How low can the lattice energy of rigid-ion Be₂SiO₄ be, over all crystal structures?

Ions are modelled as classical hard spheres with central point charges: Be²⁺ of radius 0.35 Å, Si⁴⁺ of radius 0.35 Å and O²⁻ of radius 1.4 Å. Two ions that don't overlap have the energy Z_i Z_j/r, with r in Å, so the unit is e²/(4πε₀ Å), about 14.4 eV. The radii only define a model, which needn't reproduce a real compound. Bound E₀, the infimum of the Ewald energy per formula unit over all periodic arrangements with the composition Be₂SiO₄, at any density and with any cell.

Bounds are rounded outwards (lower ones down, upper ones up), and the separate crystals' energies up. Gaps come from the printed bounds, as does the final percentage saved, which is rounded up.

Onsager spreads each charge over its ion's surface. By Newton's theorem no pair energy changes, and the total with the self-energies Z²/(2R) is a nonnegative field energy. So E₀ ≥ −(8/0.35 + 16/0.35 + 16/1.4)/2 ≈ −(22.8571 + 45.7143 + 11.4286)/2 ≥ −40.0. Shells of like sign may overlap, since that only lowers their repulsion. So the cations' shells can grow by δ if the anions' shrink by δ. The best δ solves 8/(0.35 + δ)² + 16/(0.35 + δ)² = 16/(1.4 − δ)², and δ = 0.61 gives E₀ ≥ −(8/0.96 + 16/0.96 + 16/0.79)/2 ≈ −(8.3333 + 16.6667 + 20.2532)/2 ≥ −22.63.

The contact distances are Be–Be 0.7, Be–Si 0.7, Be–O 1.75, Si–Si 0.7, Si–O 1.75, O–O 2.8, and the radius ratios are 0.25 and 0.25. Each structure type (or its antitype) below has its free parameters tuned within a range and is shrunk until ions touch. Only the nearest shells are listed.
type | O around Be | O around Si | touching, to 0.5% | volume (Å³) | E, at most
spinel | 6 at 2.00, 8 at 3.46–3.48 | 4 at 1.75, 12 at 3.33 | Si–O, O–O | 64.5 | −17.178
K₂NiF₄ (c/a = 2.8) | 1 at 1.75, 4 at 2.68 | 6 at 1.98, 16 at 4.43 | Be–O, O–O | 86.9 | −15.850
The first is Fd-3m (origin choice 1) with a = 8.019, Si at (0, 0, 0), Be at (5/8, 5/8, 5/8), O at (0.376, 0.376, 0.376). Separate crystals, 2 BeO (wurtzite type, −3.7539 each) + SiO₂ (ideal cristobalite type, −10.1791), give −17.686, which is lower.
The spinel type lies 5.452 above the better smearing bound. No shells overlap in it, so all of that is field energy.

More generally, replace each pair energy by a smooth h_ij(r) that is no larger beyond contact. If the matrix of Fourier transforms ĥ_ij(k) is positive semidefinite, the sum of h over all pairs and self-pairs is a sum of squares over k, so E₀ ≥ −[2h_BeBe(0) + h_SiSi(0) + 4h_OO(0)]/2. A semidefinite program takes h_ij as a Gaussian-smoothed pair energy plus a polynomial in r² times a Gaussian, and interval arithmetic verifies it. Its dual is the relaxed optimum, a set of neighbour shells (uncertified, and counted only above 0.02 neighbours) that no crystal need have. Gaps are relative to the best lattice energy found.
method | O touching Be | O touching Si | h_BeBe(0), h_SiSi(0), h_OO(0) | lower bound | gap | seconds (per Gaussian width)
ionic radii | – | – | 11.429, 45.714, 2.857 | −40.0 | 126% | –
shifted radii | – | – | 4.167, 16.667, 5.063 | −22.63 | 28% | –
degree 3 | 3.51 | 7.02 | 3.056, 12.226, 4.937 | −19.05 | 7.7% | 1.5
degree 7 | 3.11 | 6.23 | 2.9392, 11.7569, 4.8182 | −18.455 | 4.3% | 2.9
Degrees 15 and 23 gave no better verified bound. So −18.455 ≤ E₀ ≤ −17.686.

nearest shells | relaxed optimum | spinel type
Be around Be | 9.59 at 3.15 | 6 at 2.84, 12 at 4.91
Si around Be | 0.99 at 3.15, 37.6 at 5.22 | 6 at 3.32, 8 at 5.21
O around Be | 3.11 at 1.75, 13.3 at 3.62 | 6 at 2.00, 8 at 3.46–3.48
Si around Si | 10.6 at 3.15, 37.3 at 5.22 | 4 at 3.47, 12 at 5.67
O around Si | 6.23 at 1.75, 26.7 at 3.62 | 4 at 1.75, 12 at 3.33
O around O | 12.9 at 2.80, 27.4 at 4.57 | 12 at 2.81–2.86, 6 at 3.99–4.03
Without the hard cores between like charges, the bound falls to −20.24, and the optimum has O–O pairs at 2.06.

So forming Be₂SiO₄ from the separate crystals above can save at most 4.4% of their lattice energy.